A particle on an open chain of seven sites with three leads

A particle hops with amplitude −1 along the bonds 1–2, 2–3, 3–4, 4–5, 5–6, 6–7, and along semi-infinite chains: one at site 3, one at site 5 and one at site 6. The graph's sites have energies ε, and the chains' sites 0. Is the bottom of the spectrum, E₀, a bound state below the band edge −2?
  (a) ε = (0, 0, 0, 0, 0, 0, 0)
  (b) ε = (1, 1, 0, 0, 0, 0, 0)
  (c) ε = (0, 0, 0, 0, 1, 0, 0)
  (d) ε = (1, 3, 2, 3, 0, 1, 1)

Bounds are rounded outwards (lower ones down, upper ones up). Percentages come from the rounded numbers as printed.

(a) No hopping is positive, so for any positive ψ, H minus the ratios Hψ/ψ is a sum of squares. The least ratio is therefore a lower bound, even if ψ is not normalizable. Let ψ change by a factor x with each step out along a chain, where the ratio is then −x − 1/x. With x = 5/8 and ψ = (4, 9, 16, 17, 22, 19, 9), Hψ on the graph is
  −9, −4 − 16 = −20, −9 − 17 − 10 = −36, −16 − 22 = −38, −17 − 19 − 55/4 = −199/4, −22 − 9 − 95/8 = −343/8, −19
The least ratio is −199/88 there and −89/40 outside, so E₀ ≥ −199/88 ≥ −2.2614.

For an upper bound, take x = 3/5 and ψ = (1, 2, 4, 4, 5, 4, 2). A chain at site i has the amplitudes ψᵢx, ψᵢx², …, which add ψᵢ²x²/(1 − x²) to the squared norm and −2ψᵢ²x/(1 − x²) to the energy. Over the chains Σψᵢ² = 57, so ⟨H⟩ = [−2(2 + 8 + 16 + 20 + 20 + 8) − 57·(15/8)]/[82 + 57·(9/16)] = −4078/1825 ≤ −2.2345. As that is below −2, the particle binds.

Hence −2.2614 ≤ E₀ ≤ −2.2345, a gap of 11% of the trial state's binding energy (2.2345 − 2 = 0.2345). Numerically (uncertified) E₀ ≈ −2.2383, so the lower bound has 86% of the slack.

(b) With x = 5/8 and ψ = (2, 6, 15, 18, 25, 22, 10), Hψ is
  2 − 6 = −4, 6 − 2 − 15 = −11, −6 − 18 − 75/8 = −267/8, −15 − 25 = −40, −18 − 22 − 125/8 = −445/8, −25 − 10 − 55/4 = −195/4, −22
The least ratio is −89/40 there and −89/40 outside, so E₀ ≥ −2.225.

For an upper bound, take x = 2/3 and ψ = (1, 2, 5, 6, 8, 7, 3). Over the chains Σψᵢ² = 138, so ⟨H⟩ = [−2(2 + 10 + 30 + 48 + 56 + 21) + 1 + 4 − 138·(12/5)]/[188 + 138·(4/5)] = −3301/1492 ≤ −2.2124. As that is below −2, the particle binds.

Hence −2.225 ≤ E₀ ≤ −2.2124, a gap of 5.9% of the trial state's binding energy (2.2124 − 2 = 0.2124). Numerically E₀ ≈ −2.2174, so the lower bound has 60% of the slack.

(c) With x = 5/7 and ψ = (9, 19, 30, 23, 18, 20, 10), Hψ is
  −19, −9 − 30 = −39, −19 − 23 − 150/7 = −444/7, −30 − 18 = −48, 18 − 23 − 20 − 90/7 = −265/7, −18 − 10 − 100/7 = −296/7, −20
The least ratio is −74/35 there and −74/35 outside, so E₀ ≥ −74/35 ≥ −2.1143.

For an upper bound, take x = 3/4 and ψ = (2, 5, 8, 6, 5, 6, 3). Over the chains Σψᵢ² = 125, so ⟨H⟩ = [−2(10 + 40 + 48 + 30 + 30 + 18) + 25 − 125·(24/7)]/[199 + 125·(9/7)] = −5289/2518 ≤ −2.1004. As that is below −2, the particle binds.

Hence −2.1143 ≤ E₀ ≤ −2.1004, a gap of 14% of the trial state's binding energy (2.1004 − 2 = 0.1004). Numerically E₀ ≈ −2.1028, so the lower bound has 83% of the slack.

(d) With x = 1 and ψ = (1, 1, 1, 1, 3, 2, 1), Hψ is
  1 − 1 = 0, 3 − 1 − 1 = 1, 2 − 1 − 1 − 1 = −1, 3 − 1 − 3 = −1, −1 − 2 − 3 = −6, 2 − 3 − 1 − 2 = −4, 1 − 2 = −1
The least ratio is −2 there and −2 outside, so E₀ ≥ −2. So nothing binds below the band. Long waves on a chain approach −2, so E₀ = −2.